Closed-form bounds for a benzenoid C₂₈H₁₆ hydrocarbon of seven rings in the Hubbard model

The molecule is C₂₈H₁₆, with the SMILES c1ccc2c(c1)cc1c3cccc4cccc(c43)c3c4ccccc4cc2c13. Its 28 carbons, numbered in that order, have one π orbital each, and the 34 bonds are 1–2–3–4–5–6, 7–8–…–18, 19–20–…–28, 1–6, 4–27, 5–7, 8–28, 9–18, 13–18, 17–19, 19–28 and 20–25. The Hamiltonian is H = −t Σ hᵢⱼ + U Σ nᵢ↑nᵢ↓, where hᵢⱼ = Σσ (c†ᵢσ cⱼσ + h.c.) hops along a bond. Here t = 1 and U = 2, so energies are in units of t.

We bracket E₀, the lowest energy of this finite lattice model with 28 π electrons, from the bond graph and its spectrum. Working figures are rounded, while bounds come from interval arithmetic.

Bounds are rounded outwards (lower ones down, upper ones up), and working figures to the nearest. Gaps and percentages come from the printed bounds.

The graph is bipartite, with the 14 atoms 1, 3, 5, 8, 10, 12, 14, 16, 18, 19, 21, 23, 25 and 27 on one sublattice and 14 on the other, so by Lieb's theorem the ground state has spin 0. Its adjacency matrix A has no zero eigenvalues, and the eigenvalues are ±x, where y = x² solves y¹⁴ − 34y¹³ + 509y¹² − … + 441 = 0. So x = 2.64686, 2.30743, 2.20449, 1.83037, 1.75402, 1.57261, 1.37619, 1.18913, 1.16565, 1 (twice), 0.84182, 0.67315 and 0.28579. Dropping the repulsion gives E₀ ≥ −2Σx ≥ −39.696.

Langer and Mattis's bound splits H − 14 by spin, into two copies of Tσ + 0.5Σsᵢ(nᵢσ − ½), where Tσ is one spin's hopping and sᵢ = 2nᵢ,−σ − 1 = ±1 is conserved. With s the diagonal matrix of those signs, each is at least −½tr√(A² + 0.25 − 0.5(As + sA)). Changing sign on one sublattice reverses only the last term, so by concavity it can be dropped:
E₀ ≥ 14 − tr√(A² + 0.25) ≈ 14 − 2(2.6937 + 2.3610 + 2.2605 + 1.8974 + 1.8239 + 1.6502 + 1.4642 + 1.2900 + 1.2684 + 2×1.1180 + 0.9791 + 0.8385 + 0.5759) = −28.6776, and the certified bound is E₀ ≥ −28.678.

Counting closed walks avoids the eigenvalues. From tr A² = 68, Jensen's inequality gives E₀ ≥ 14 − 28√(17/7 + 0.25) ≥ −31.826. The graph has 34 bonds, 52 two-bond paths, 82 three-bond paths, 12 three-armed stars and seven 6-cycles, so tr A⁴ = 2×34 + 4×52 = 276 and tr A⁶ = 2×34 + 12×52 + 6×82 + 12×12 + 12×7 = 1412. The Gauss rule with these moments of y = x² has nodes at the roots of 97y² − 649y + 620, 1.1545 and 5.5362, with weights 19.8586 and 8.1414. It can only overestimate √(y + 0.25), whose fourth derivative is negative, so E₀ ≥ −29.119, which recovers 86% of the 3.148 that Jensen lost.

From above, the free determinant has double occupancy 1/4 on each atom, so E₀ ≤ 14 − 2Σx ≤ −25.695. A self-consistent unrestricted determinant reaches −25.698, with |n↑ − n↓| = 0.20 (7), 0.18 (26), 0.16 (14), 0.15 (12, 16), 0.14 (10), 0.12 (19), 0.11 (8, 24), 0.10 (6, 9, 11, 15, 21), 0.09 (2, 17, 22), 0.08 (1, 3, 4, 23, 27, 28), 0.07 (5, 13, 20, 25) and 0.06 (18) on the atoms in brackets.

The free determinant Φ can also be mixed with Σ(nᵢ↑ − ½)(nᵢ↓ − ½)Φ. Φ's bond orders pᵢⱼ = (sign A)ᵢⱼ run from 0.416 on 8–9 to 0.727 on 23–24. Before rounding, they have Σp⁴ = 4.5476 over all pairs and Σp³ = 7.1766 over bonds. By Wick's theorem the new state has norm² v = (28 + 2×4.5476)/16 = 2.3185, and lies (39.6950 + 2×7.1766)/(4v) = 5.8279 above Φ. This two-state mixture has about −25.6950 + 2.91395 − √(2.91395² + 4v), and gives E₀ ≤ −26.995.

With the two-state mixture, −28.678 ≤ E₀ ≤ −26.995, a gap of 6.2% of that state's binding energy from separate atoms. The ground state is also a trial state at any other U′, with energy E₀ + (U′ − 2)D, where D = Σ⟨nᵢ↑nᵢ↓⟩. Langer and Mattis's bound is −36.405 at U′ = 0.5 and −20.512 at U′ = 4.5, so (−20.512 + 26.995)/2.5 ≤ D ≤ (−26.995 + 36.405)/1.5. The mean double occupancy D/28 therefore lies between 0.092 and 0.225.